Weighted clusters for the SU(4) Heisenberg model on a modulated square lattice, J = (1, 1, 0.5, 0.6)

SU(4) spins, each with four colours, sit on an infinite square lattice with a periodic pattern of couplings. Its 2D cell has eight sites (A1 to A4, B1 to B4), and B3(1,0) is B3 shifted by (1,0) cells. Each cell's 16 bonds form four symmetry classes:
class 1, J₁ = 1: A1–B1, A2–B2, A3–B4, A4–B3 (making dimers)
class 2, J₂ = 1: B1–B3(1,0), B1–B4(1,−1), B2–B3, B2–B4(0,−1) (making squares)
class 3, J₃ = 0.5: A1–B2, A2–B1, A3–B3, A4–B4 (making dimers)
class 4, J₄ = 0.6: A1–A3(1,0), A1–A4, A2–A3(1,−1), A2–A4(0,−1) (making squares)
H = Σ J Pᵢⱼ counts each bond once. Pᵢⱼ swaps two sites' colours. Bound the ground-state energy per site, e.

Bounds are rounded outwards (lower ones down, upper ones up). Unless stated otherwise, gaps and percentages come from the printed numbers.

Let p₁, p₂, p₃, p₄ be the means of ⟨P⟩ over each class. Then e = 0.5 p₁ + 0.5 p₂ + 0.25 p₃ + 0.3 p₄. The contents of Young diagrams with at most four rows show p₁ ≥ −1 on a bond, p₂ ≥ −1 on a bond, p₁ + p₃ + 2p₄ ≥ −3 on a four-arm star (A1, A4, B1, B2, A3(1,0)) and p₁ + 2p₂ + p₃ ≥ −3 on a four-arm star (B1, A1, A2, B3(1,0), B4(1,−1)). Multiplying by 0.25, 0.3, 0.15 and 0.1 and summing gives e ≥ −1.3000.

Any state bounds e from above. These repeat a unit along the given cell vectors, perhaps with commuting or disjoint gates on top, so that interval arithmetic can evaluate them on the infinite lattice.
optimized unit | repeated by | e ≤
eight unentangled spins | (1,0) (0,1) | 10⁻⁶
two 8-site clusters | (1,1) (1,−1) | −0.6245
two 8-site clusters joined by four 2-site gates | (1,1) (1,−1) | −0.6458

For Anderson's cluster bound, spread one cell's total couplings, 4 for p₁, 4 for p₂, 2 for p₃ and 2.4 for p₄, over the matching terms in a cluster, to make an operator W. Averaged over its symmetry copies, ⟨W⟩ = 8e in the ground state, so e ≥ λ/8 for its lowest eigenvalue λ. The weights can be tuned, and other terms added with weights that cancel over equivalent places, since neither changes that average. These are four of 28 clusters tried with tuned weights, each the best trade-off of bound and simplicity in its size range, except III, picked as a weaker contrast:
I, B1 with its four neighbours and one further site: B1, A1, A2, B3(1,0), B4(1,−1), A3(1,−1)
II, B1 with its four neighbours and three further sites: B1, A1, A2, B3(1,0), B4(1,−1), A3(1,−1), A3(1,0), A4
III, a square with four of its eight neighbours: A1, B1, A2, B2, A3(1,0), A4(0,−1), B3(1,0), B4(0,−1)
IV, B1 with its four neighbours and five further sites: B1, A1, A2, B3(1,0), B4(1,−1), A3(1,−1), A3(1,0), B2, B2(1,0), A4

The table has certified lower bounds on e, with the number of free weights in brackets. The gap is from a row's best bound to the best trial state's energy, relative to 1.0333, that state's depth below the infinite-temperature energy 0.3875.
cluster | sites | bonds by class | equal weights | tuned weights | added pair terms | added three-site terms | gap | seconds
I | 6 | 2+2+1+1 | −1.1565 | −1.1459 (2) | −1.0967 (3) | −1.0900 (4) | 43% | 0.2
II | 8 | 2+2+2+3 | −1.1166 | −1.0217 (5) | −0.9878 (8) | −0.9847 (14) | 33% | 0.7
III | 8 | 2+2+4+2 | −1.4010 | −1.2058 (1) | none free | none free | 54% | 0.3
IV | 10 | 3+4+3+3 | −1.0176 | −0.9590 (9) | −0.9344 (19) | not run | 28% | 6
On IV, tuned weights close 16% of the gap from −1.0176 and added pair terms 6.6%. The 6 sites of I beat the 8 of III by 0.1158.

Number the sites of IV from 1 to 10. Each row's terms share its weight evenly.
for | terms | equal weight | mean in a ground state of that W | tuned weight
p₁ | 1–2 | 4/3 | −0.554 | 2.82
p₁ | 3–8 | 4/3 | −0.923 | 0.46
p₁ | 5–6 | 4/3 | −0.681 | 0.72
p₂ | 1–4 | 1 | −0.695 | 1.43
p₂ | 1–5 | 1 | −0.519 | 1.69
p₂ | 4–9 | 1 | −0.812 | 0.32
p₂ | 5–9 | 1 | −0.815 | 0.56
p₃ | 1–3 | 2/3 | −0.140 | 1.13
p₃ | 2–8 | 2/3 | −0.359 | 0.52
p₃ | 4–7 | 2/3 | −0.452 | 0.35
p₄ | 2–7 | 0.8 | −0.755 | 0.92
p₄ | 2–10 | 0.8 | −0.741 | 1.17
p₄ | 3–6 | 0.8 | −0.742 | 0.31
Equal weights let p₁ be −0.923 on 3–8 but −0.554 on the equivalent 1–2. Tuning gives these two terms the weights 0.46 and 2.8, and both means become −0.635 in a mixture of the tuned W's lowest states. For the Young diagrams [3,3,2,2], [3,3,3,1], [4,2,2,2], [4,3,2,1], [5,2,2,1], W's lowest levels are −7.6719, −7.5740, −7.4898, −7.4221, −6.9165, and no other sector goes below the least of them. With these rounded weights, interval Cholesky factorization proves W ≥ −7.6719, so e ≥ −0.9590.

That optimum still tells apart operators that the lattice makes equivalent. Added terms equalize the sets (a), (b) and (c) in turn, each the best of up to four tried, using four of the ten further free weights.
set | added terms | mean just before its turn | weight
(a) | P on 1–10 | 0.003 | 0.22
(a) | P on 6–8 | −0.487 | −0.22
(b) | P on 1–6 | 0.0002 | 0.27
(b) | P on 2–4 | −0.121 | −0.13
(b) | P on 8–10 | −0.600 | −0.14
(c) | P on 1–9 | 0.069 | 0.19
(c) | P on 4–5 | −0.238 | −0.19
The 13 earlier weights are now 2.87, 0.72, 0.41, 1.79, 1.53, 0.25, 0.43, 1.23, 0.54, 0.23, 0.9, 0.9, 0.6. With this rounding, W ≥ −7.5010, so e ≥ −0.9377, a gain of 0.0213. With unrounded weights, the three steps bring 52.7%, 29.8% and 17.5% of the gain. The table's −0.9344 comes from a separate certificate, with all 19 free weights tuned to seven decimals.

The best lower bound is the table's entry for IV with added pair terms, whose certificate isn't printed. So −0.9344 ≤ e ≤ −0.6458, which is 0.6458 to 0.9344 below the unentangled state's 0. Diagonalizing 8 sites with periods (1,0) (0,1) gives an uncertified −0.8400.
uncertified mean | optimum of cluster IV | best trial state | difference × coefficient in e
p₁ | −0.6670 | −0.8306 | −0.0818
p₂ | −0.6147 | −0.5720 | 0.0214
p₃ | −0.2979 | 0.3063 | 0.1511
p₄ | −0.7303 | −0.0705 | 0.1979
The last column adds up to 0.2886, which is cluster IV's gap.

Retuning cluster II, without added terms, at other values of J₃ gives these bounds, beside its uncertified means:
J₃ | e ≥ | p₁ | p₂ | p₃ | p₄
−0.1 | −1.0269 | −0.71 | −0.84 | 0.57 | −0.76
0.1 | −0.9797 | −0.68 | −0.87 | 0.26 | −0.74
0.3 | −0.9765 | −0.66 | −0.81 | −0.19 | −0.71
0.7 | −1.0894 | −0.74 | −0.58 | −0.75 | −0.56
0.9 | −1.1684 | −0.79 | −0.51 | −0.82 | −0.48
1.3 | −1.3397 | −0.84 | −0.45 | −0.88 | −0.40